Bottom of the lowest band, from local energies, in a hexagonal lattice with plane group p3

A particle in the infinite continuum has H = −∇² + V, where

V = 0.1 C₁ − 0.1 C₂ − 0.1 C₃
C₁ = sin x − sin y − sin(x − y)
C₂ = sin(2x − y) − sin(x − 2y) − sin(x + y)
C₃ = sin 2x − sin 2y − sin(2x − 2y)

The coordinates are the phases bᵢ·r of the cell's reciprocal basis, so ∇² = ∂x² + ∂x∂y + ∂y², with energies in units of ħ²b₁²/2m. Reciprocal vectors G = (h, j) have integer entries, and |G|² = h² + hj + j². Bound the least energy E₀, which is measured from V's mean.

Bounds are rounded outwards (lower ones down, upper ones up). Percentages come from the printed numbers.

Term by term V ≥ −(0.1×3 + 0.1×3 + 0.1×3) = −0.9, and subdividing the cell proves V ≥ v = −0.52. To improve on E₀ ≥ −0.52, write H = (∇ + ∇S)†·(∇ + ∇S) + ε, with S real and periodic. Here ε = V + ∇²S − |∇S|² is the local energy of exp(−S). The first term is nonnegative and annihilates exp(−S), so min ε ≤ E₀ ≤ max ε (Barta).

Build S from C₁, C₂ and C₃. Each symmetrized wave C below has −∇²C = tC, so its coefficient in ∇Cᵢ·∇Cⱼ is that in CᵢCⱼ times (tᵢ + tⱼ − t)/2.

wave | t | size at most
C₁ | 1 | 3
C₂ | 3 | 3
C₃ | 4 | 3
C₄ = cos x + cos y + cos(x − y) | 1 | 3
C₅ = cos(2x − y) + cos(x − 2y) + cos(x + y) | 3 | 3
C₆ = cos 2x + cos 2y + cos(2x − 2y) | 4 | 3
C₇ = cos(3x − y) + cos(2x − 3y) + cos(x + 2y) | 7 | 3
C₈ = cos(3x − 2y) + cos(2x + y) + cos(x − 3y) | 7 | 3
C₉ = cos 3x + cos 3y + cos(3x − 3y) | 9 | 3
C₁₀ = cos(4x − 2y) + cos(2x − 4y) + cos(2x + 2y) | 12 | 3
C₁₁ = cos(4x − y) + cos(3x − 4y) + cos(x + 3y) | 13 | 3
C₁₂ = cos(4x − 3y) + cos(3x + y) + cos(x − 4y) | 13 | 3
C₁₃ = cos 4x + cos 4y + cos(4x − 4y) | 16 | 3

C₁² = 3/2 − C₄ + C₅ − (1/2) C₆, so |∇C₁|² = 3/2 − (1/2) C₄ − (1/2) C₅ + (1/2) C₆
C₁C₂ = −(1/2) C₇ + (1/2) C₈, so ∇C₁·∇C₂ = (3/4) C₇ − (3/4) C₈
C₁C₃ = (1/2) C₄ − C₅ + (1/2) C₇ + (1/2) C₈ − (1/2) C₉, so ∇C₁·∇C₃ = C₄ − C₅ − (1/2) C₇ − (1/2) C₈ + C₉
C₂² = 3/2 − C₅ + C₉ − (1/2) C₁₀, so |∇C₂|² = 9/2 − (3/2) C₅ − (3/2) C₉ + (3/2) C₁₀
C₂C₃ = −(1/2) C₇ + (1/2) C₈ − (1/2) C₁₁ + (1/2) C₁₂, so ∇C₂·∇C₃ = (3/2) C₁₁ − (3/2) C₁₂
C₃² = 3/2 − C₆ + C₁₀ − (1/2) C₁₃, so |∇C₃|² = 6 − 2 C₆ − 2 C₁₀ + 2 C₁₃

For S = s₁C₁ + s₂C₂ + s₃C₃, ε has mean −1.5 s₁² − 4.5 s₂² − 6 s₃², and its terms include C₁ times 0.1 − s₁, C₂ times −0.1 − 3 s₂ and C₃ times −0.1 − 4 s₃.

The coefficients 0.1, −1/30 and −0.025 would make ∇²S cancel V. Tuned for a term-by-term estimate, S = 0.1 C₁ − 0.033 C₂ − 0.025 C₃ gives
ε = −0.0236505 − 0.001 C₂ + 0.01 C₄ + 0.0016335 C₅ − 0.00375 C₆ + 0.00245 C₇ − 0.00745 C₈ + 0.0066335 C₉ − 0.0003835 C₁₀ − 0.002475 C₁₁ + 0.002475 C₁₂ − 0.00125 C₁₃.
The waves add up to at most 0.11851 in size, so E₀ ≥ −0.1422.

Tuned for the true minimum, S = 0.091 C₁ − 0.029 C₂ − 0.024 C₃ gives
ε = −0.019662 + 0.009 C₁ − 0.013 C₂ − 0.004 C₃ + 0.0085085 C₄ + 0.001034 C₅ − 0.0029885 C₆ + 0.0017745 C₇ − 0.0061425 C₈ + 0.0056295 C₉ − 0.0001095 C₁₀ − 0.002088 C₁₁ + 0.002088 C₁₂ − 0.001152 C₁₃.
At (π, π/2), ε ≈ −0.0555, and subdivision proves −0.0604 ≤ ε ≤ 0.034 everywhere.

Since min ε is concave in S, it can be maximized numerically, and then proved by subdivision. The listed waves join S in order of their terms' sizes in the last ε above. The shortfall is measured from the upper end of −0.0239649 ≤ E₀ ≤ −0.0239648, which Ritz's method and a Schur complement give in 445 fully symmetric functions (the ground state is positive, so it has that symmetry).

waves in S | rounded coefficients of C₁, C₂, C₃ | E₀ ≥ | relative shortfall | time
C₁, C₂ and C₃ | 0.092, −0.029, −0.024 | −0.0600 | 150% | 41 ms
+ C₄, C₈ | 0.097, −0.031, −0.024 | −0.0420 | 75% | 38 ms
+ C₆, C₉, C₁₁ | 0.10, −0.033, −0.024 | −0.0322 | 34% | 57 ms
+ C₅, C₇, C₁₀, C₁₂, C₁₃ | 0.10, −0.033, −0.025 | −0.0265 | 11% | 0.1 s
+ 13 more from the previous row's ε | 0.100, −0.033, −0.025 | −0.0257 | 7.2% | 0.3 s

Second-order perturbation theory gives −0.1²×(3/2)/1 − 0.1²×(3/2)/3 − 0.1²×(3/2)/4 ≈ −0.02375, which is provably too high, by about 0.90% of |E₀|.

Scale V by λ, and compare the first row's bound and relative shortfall with those of the Schur complement on the 7 functions of least t, which lowers λV among the rest to a floor proved afresh for each λ. Barta's bounds use the unrounded coefficients.

λ | E₀ at most | floor of λV | rounded coefficients in S | Barta | Schur
1 | −0.0239648 | −0.52 | 0.092, −0.029, −0.024 | −0.0600 (150%) | −0.0239676 (0.012%)
4 | −0.4059 | −2.08 | 0.28, −0.068, −0.081 | −0.642 (58%) | −0.4095 (0.89%)
16 | −4.26 | −8.32 | 0.79, −0.13, −0.19 | −4.58 (7.5%) | −4.95 (16%)

Barta's bound is the higher only at λ = 16.